The spinless Salpeter equation for a particle of mass 1 in the cut-off Coulomb potential

In the continuum in three dimensions (ħ = c = 1), H = √(p² + 1) + V(r), with V = −0.8/(r + 0.2). Bound the lowest level E for ℓ = 0, 1 and 3. Gaps are relative to the binding energy below 1.

Bounds are rounded outwards (lower ones down, upper ones up). Gaps and other percentages come from the printed numbers.

Two local substitutes for the root give lower bounds. One is Herbst's inequality, which in the sector ℓ is |p| ≥ C/r with C = 2Γ(ℓ/2 + 1)²/Γ(ℓ/2 + ½)². It's applied after √(p² + 1) ≥ s|p| + √(1 − s²) for any s in [0, 1]. The other uses that the square root is operator monotone: for any φ(r), 1 + p² ≥ M = 1 + φ′ + (2ℓ + 2)φ/r − φ², so H ≥ V + √M if M ≥ 0. From above, the root lies below each tangent (1 + p² + μ²)/(2μ), which gives a Schrödinger operator, and Ritz's method can take it exactly in momentum space. All bounds are proved in interval arithmetic. Brackets show the gap to the best bound on the other side.

For ℓ = 0, where the binding energy is about 0.267 (uncertified):
- With C = 2/π and s = 0.72, V + 0.72C/r ≥ −0.2364, with its minimum at r ≈ 0.62, and the mass adds about 0.6940, so E ≥ 0.457 (103%).
- φ = 0.724 gives M = 1.448/r + 0.475824 and E ≥ 0.689 (17%), tightest at r ≈ 0.41 and ∞.
- φ = 0.69 + 0.132r/(1 + r²) gives M = 1.38/r + 0.5239 + 0.396/(1 + r²) − 0.18216r/(1 + r²) − 0.281424r²/(1 + r²)² and E ≥ 0.720 (5.0%), tightest at r ≈ 0.39 and 2.1.
- The best φ solves a Klein–Gordon problem: a validated node count shows 1 + p² ≥ max(0.726 − V, 0)², so E ≥ 0.7260 (2.7%).
- The nonrelativistic tangent μ = 1 adds 1 to the level of p²/2 + V, at most −0.22429, so E ≤ 0.7758 (19%).
- The tangent μ = 1.21 adds about 1.01822 to the level of p²/2.42 + V, at most −0.25857, so E ≤ 0.7597 (13%).
- The radial function e^(−0.81r) has ⟨V⟩ ≈ −0.51793 and ⟨p²⟩ = 0.6561, so Jensen's inequality would put its kinetic term below 1.28690. Its momentum density, ∝ p²/(p² + 0.6561)⁴, gives about 1.25264, so E ≤ 0.7348 (3.3%).
- Polynomials of 4, 6 and 8 terms times e^(−1.5r) give E ≤ 0.734384, 0.733341 and 0.733306 (0.9 s).
So 0.7260 ≤ E ≤ 0.733306, a gap of 2.7%. The last Ritz step gained 0.48% of that.

For ℓ = 1, where the binding energy is about 0.0779 (uncertified):
- With C = π/2 and s = 0.45, V + 0.45C/r ≥ −0.01441, with its minimum at r ≈ 3.1, and the mass adds about 0.89303, so E ≥ 0.8786 (56%).
- φ = 10/(20 + r) gives M = 1 + 40/(r(20 + r)) − 110/(20 + r)² and E ≥ 0.9157 (8.3%), tightest at r ≈ 4.9.
- φ = 8.8/(20 + r) + 0.225r/√(400 + r²) gives M = 1 + 1.125/√(400 + r²) + 35.2/(r(20 + r)) − 0.050625r²/(400 + r²) − 3.96r/((20 + r)√(400 + r²)) − 86.24/(20 + r)² − 0.225r²/(400 + r²)^(3/2) and E ≥ 0.92125 (1.2%), tightest at r ≈ 6.1.
- The best φ gives E ≥ 0.92194 (0.28%).
- The nonrelativistic tangent μ = 1 adds 1 to the level of p²/2 + V, at most −0.072781, so E ≤ 0.92722 (6.8%).
- The tangent μ = 1.073 adds about 1.002483 to the level of p²/2.146 + V, at most −0.077616, so E ≤ 0.92487 (3.8%).
- The radial function r e^(−0.41r) has ⟨V⟩ ≈ −0.155682 and ⟨p²⟩ = 0.1681, so Jensen's inequality would put its kinetic term below 1.080787. Its momentum density, ∝ p⁴/(p² + 0.1681)⁶, gives about 1.077999, so E ≤ 0.92232 (0.49%).
- Polynomials of 4, 6 and 8 terms times r e^(−0.6r) give E ≤ 0.9222000, 0.9221621 and 0.9221608 (1.1 s).
So 0.92194 ≤ E ≤ 0.9221608, a gap of 0.28%. The last Ritz step gained 0.59% of that.

For ℓ = 3, where the binding energy is about 0.0199 (uncertified):
- With C = 9π/8 and s = 0.23, V + 0.23C/r ≥ 0, with its minimum at r → ∞, and the mass adds about 0.97319, so E ≥ 0.9731 (35%).
- φ = 24/(100 + r) gives M = 1 + 192/(r(100 + r)) − 600/(100 + r)² and E ≥ 0.97938 (3.9%), tightest at r ≈ 20.
- φ = 22.36/(100 + r) + 0.09r/√(10000 + r²) gives M = 1 + 0.81/√(10000 + r²) + 178.88/(r(100 + r)) − 0.0081r²/(10000 + r²) − 4.0248r/((100 + r)√(10000 + r²)) − 522.3296/(100 + r)² − 0.09r²/(10000 + r²)^(3/2) and E ≥ 0.97980 (1.8%), tightest at r ≈ 0.62 and 22.
- The best φ gives E ≥ 0.98014832 (0.0050%).
- The nonrelativistic tangent μ = 1 adds 1 to the level of p²/2 + V, at most −0.019559000, so E ≤ 0.98044100 (1.5%).
- The tangent μ = 1.02 adds about 1.000196078 to the level of p²/2.04 + V, at most −0.019941510, so E ≤ 0.98025457 (0.53%).
- The radial function r³ e^(−0.2r) has ⟨V⟩ ≈ −0.039548857 and ⟨p²⟩ = 0.04, so Jensen's inequality would put its kinetic term below 1.019803903. Its momentum density, ∝ p⁸/(p² + 0.04)¹⁰, gives about 1.019700448, so E ≤ 0.98015160 (0.016%).
- Polynomials of 4, 6 and 8 terms times r³ e^(−0.3r) give E ≤ 0.98017091, 0.98014963 and 0.98014932 (1.3 s).
So 0.98014832 ≤ E ≤ 0.98014932, a gap of 0.0050%. The last Ritz step gained 31% of that.

The step from ℓ = 0 to ℓ = 1 is therefore between 0.1886 and 0.1962.